NH⁷⁺ at a bond length of 1: a short moment bootstrap, with its complete proof

An electron moves around two fixed nuclei on the z axis: A, of charge 7, at z = −0.5, and B, of charge 1, at z = 0.5. Its distances are a from A and b from B. E is the ground-state energy. In atomic units, without the constant Coulomb energy between A and B,
  H = −∇²/2 + V, with V = −7/a − 1/b.
A large variational calculation gives a computed E, which guides the searches but is not used in the proofs. The task is to bound E from both sides without a basis set, by a proof that can be checked by hand.

The configurations are |a − b| ≤ 1 ≤ a + b. Let c = (a² + b² − 1)/(2ab), the cosine of the angle between the directions to A and B. The lowest state is unique and has no nodes, so it is a function of a and b. With Δ = ∇²,
  |∇a|² = 1, |∇b|² = 1, ∇a·∇b = c, Δa = 2/a, Δb = 2/b.

Let ψ be the lowest state, ⟨X⟩ the mean of X with weight |ψ|², and g = ∇ ln ψ. For any function f, ⟨f(H − E)⟩ = 0, which after integrating by parts reads
  ⟨f|g|²/2 + f(V − E) − Δf/4⟩ = 0.
For any vector field Y, integrating by parts gives
  ⟨Y·g + div Y/2⟩ = 0,
where div(h∇v) = ∇h·∇v + hΔv. Here Y and ∇f must stay bounded near the charges, have no jumps, and grow at most like a power, so that no boundary term is left. The bootstrap keeps a few of these identities, forgets that they come from a wave function, and allows any probability distribution of the configuration and of g that satisfies them. The bound is the lowest energy of any allowed distribution. An identity that this distribution already satisfies can't improve it alone. One that it violates may not either, if other distributions tie with it. To prove a bound, add the identities with multipliers, so that f and Y become sums. Completing the square in g gives
  ⟨f(V − E) − Δf/4 + div Y/2 − |Y|²/(2f)⟩ ≤ 0, provided that f ≥ 0.
So if the function in these brackets is nowhere negative with E₀ in place of E, then (E − E₀)⟨f⟩ ≥ 0, and E ≥ E₀. “Proved” means that this was verified rigorously for all configurations by Bernstein subdivision. Proved bounds are rounded outwards, the window comes from the printed bounds, and its percentage is rounded up. Limits are for ε → 0⁺, and a vanishing probability can still add to a mean that is large there. The distributions are rounded, so they meet even the kept identities only to within about 3% of their terms.

Each round scans a list of 9 simple identities for single additions, taking each f with its matching Y. It also looks for groups, by adding all the identities up to some degree and, if they gain, dropping the least useful in turn. It sets aside additions that gain too little, are numerically doubtful, or would bring more than 6 new identities or 10 in all. Of the rest it keeps the one with the largest estimate of ln(old gap/new gap)/(n + 1), even if another has a better bound. Here n is the number of identities added, and the gap is to the computed E. Any other additions shown are picked afterwards, and only if their bounds are worse and don't nearly tie. The tests on the distributions also come afterwards, and play no part in the choice.

Start with (1), (2) and (3):
  (1) f = 1: ⟨|g|²⟩/2 − 7⟨1/a⟩ − ⟨1/b⟩ − E = 0.
  (2) Y = ∇a: ⟨∇a·g⟩ + ⟨1/a⟩ = 0.
  (3) Y = ∇b: ⟨∇b·g⟩ + ⟨1/b⟩ = 0.
With f = 1 and Y = 7∇a + ∇b, E ≥ −32 is proved.
The allowed distribution with the lowest energy is about this one (computed), which no wave function has:
  probability 1 at a = 0.2, b = 1.2 (on the axis, on the side of A), with g = −7∇a − ∇b
  probability 7.2ε at a = 1 + ε, b = ε (at B), with g = −7∇a − ∇b
  probability 3ε at a = ε, b = 1 + ε (at A), with g = −7∇a − ∇b

Round 1. Some of the candidate identities, tested on this distribution with E = −32:
  (4) f = b: ⟨b|g|²⟩/2 − ⟨1/b⟩/2 − 1 − 7⟨b/a⟩ − E⟨b⟩ = 0.
    Here the left side is 38.4 − 4.0 − 1.0 − 63.0 + 38.4 ≈ 8.8.
  (5) Y = b∇b: ⟨b∇b·g⟩ + 3/2 = 0.
    Here the left side is −9.60 + 1.50 ≈ −8.10.
  (6) Y = b∇a: ⟨b∇a·g⟩ + ⟨b/a⟩ + ⟨c⟩/2 = 0.
    Here the left side is −9.60 + 9.00 + 0.50 ≈ −0.10.
  (7) f = a: ⟨a|g|²⟩/2 − ⟨1/a⟩/2 − 7 − ⟨a/b⟩ − E⟨a⟩ = 0.
    Here the left side is 6.40 − 4.00 − 7.00 − 7.37 + 6.40 ≈ −5.57.
  (8) Y = a∇a: ⟨a∇a·g⟩ + 3/2 = 0.
    Here the left side is −1.60 + 1.50 ≈ −0.10.
  (9) Y = a∇b: ⟨a∇b·g⟩ + ⟨a/b⟩ + ⟨c⟩/2 = 0.
    Here the left side is −1.60 + 7.37 + 0.50 ≈ 6.27.
Adding identities to those kept so far would give (computed):
  (4), (5) and (6): E ≥ −25.8
  (7), (8) and (9): E ≥ −26.2
Keep (4), (5) and (6). Leaving one of them out would give, for example (computed):
  (4) and (5) alone: no gain (meaning under about 1% of what is left to gain)
  (4) and (6) alone: E ≥ −26.5
With none left out, the optimum is near f = 1 + 14.6b and Y = (2.15 + 107b)∇a + (10 − 2.31b)∇b. To more digits, its bound is −25.78.
The search goes on, and adds identities in one more round. A short proof is then sought for each round in turn, from the last back, and this is the latest round that gives one. The best bound proved along the way, by Bernstein subdivision, is E ≥ −25.61, with f = 1 − 0.707a + 1.231b and Y = (6.2637 − 5a + 9b)∇a + (0.964 − 0.25b)∇b.

No short proof is found for E₀ = −25.8 or −25.9, so settle for E₀ = −26. Try larger and larger scales for the multipliers, rounding them to whole numbers one at a time and optimizing the rest again. The shortest proof found has f = 5 + 75b and Y = (10 + 550b)∇a + (52 − 12b)∇b. Then
  Δf = 150/b
  div Y = 20/a + 104/b − 36 + 1100b/a + 550c
  |Y|² = (10 + 550b)² + (52 − 12b)² + 2c(10 + 550b)(52 − 12b)
  U = f(V − E₀) − Δf/4 + div Y/2 = −25/a + 9.5/b + 37 + 25b/a + 1950b + 275c
No term of f is negative, so it remains to show that 2fU ≥ |Y|². Multiply by D = ab, which is positive:
  2DU = −275 + 19a − 50b + 275a² + 74ab + 325b² + 3900ab²
  D|Y|² = −520 − 28480b + 520a² + 2804ab + 7120b² + 28480a²b + 9752ab² + 28480b³ − 6600a²b² + 302644ab³ − 6600b⁴
  N = D(2fU − |Y|²) = −855 + 95a + 7605b + 855a² − 1009ab − 9245b² − 7855a²b + 15298ab² − 4105b³ + 6600a²b² − 10144ab³ + 6600b⁴
Put a = 1 − v + w and b = v + w, with 0 ≤ v ≤ 1 and w ≥ 0. Then
  N = 95 − 3064v + 546w + 30227v² + 23596vw − 3211w² − 50602v³ − 63390v²w − 6394vw² + 6394w³ + 23344v⁴ + 46688v³w + 26400v²w² + 6112vw³ + 3056w⁴
    = (1 − 16v)²(1 − v)²(180 + 9v + 80w²)/2 + 1000vw(1 − 3w)² + (1 + 550w + 400v² + 100v³)(1 − 3w)²(1 − v²) + v(1 − v)(5 + 68v + 3v³ + 11108v²w²)/2 + (1 − v)³(6 + 2101v² + 31480vw + 2092vw² + 2000w³)/2 + (1 + 6613vw + 40w²)(1 − v)²(1 − v²) + 2w + 243vw + 444w³ + 68v³w + 9807v²w² + 112vw³ + 3056w⁴ + 114v⁴w + 12088v³w² + 1950v²w³ + 6013v⁵w + 1000v³w³ + 900v⁵w²
In the final forms, every term is a product of squares and of factors that are nonnegative in the allowed ranges, so N ≥ 0 everywhere, and E ≥ −26.

For an upper bound, try ψ = P exp(−S), with S = α(a + b) and P a polynomial. With the parameters optimized (computed), a constant polynomial gives −11.631. Add up to three more terms, one at a time, for as long as each closes at least 5% of the gap to the computed E and leaves the working short.
For the first of them, 13 candidates are tried. The best, and a few of those that do clearly worse, would give:
  a³: −12.683
  (a + b)²: −11.632
  b⁴: −23.868
Keep b⁴.
The other 12 are tried for the next term, and are listed in the same way:
  b: −24.199
  b³: −24.689
  (a − b)²: −23.979
  a²: −23.976
Keep b³.
The other 11 are tried for the next term, and are listed in the same way:
  (a − b)²: −24.780
  (a − b)⁴: −24.690
  a: −24.872
  b²: −25.039
  b: −24.914
Keep b².

Take S = 19(a + b)/3 and P = 1 − 101b⁴ + 119b³ − 41b². By the variational principle E ≤ ⟨WP² + |∇P|²/2⟩/⟨P²⟩, where ⟨X⟩ is now the mean of X with weight exp(−2S). Here
  W = V + ΔS/2 − |∇S|²/2 = −2/(3a) + 16/(3b) − 361(1 + c)/9
  P² = 1 − 82b² + 238b³ + 1479b⁴ − 9758b⁵ + 22443b⁶ − 24038b⁷ + 10201b⁸
  |∇P|²/2 = b²(82 − 357b + 404b²)²/2
Put a = 0.5(λ + μ) and b = 0.5(λ − μ). The volume element is proportional to λ² − μ², with μ from −1 to 1 and λ from 1 to ∞. Every integrand is then a polynomial times exp(−kλ), and the integrals Aₙ of λⁿ exp(−kλ) obey Aₙ = A₀ + nAₙ₋₁/k.
With the exact means, ⟨P²⟩ ≈ 49.2900 and ⟨WP² + |∇P|²/2⟩ ≈ −1232.70, which proves E ≤ −25.009.

Together, −26 ≤ E ≤ −25.009, a window of 0.991. The continuum starts at 0, so the state is bound, and the window is at most 4.0% of its binding energy.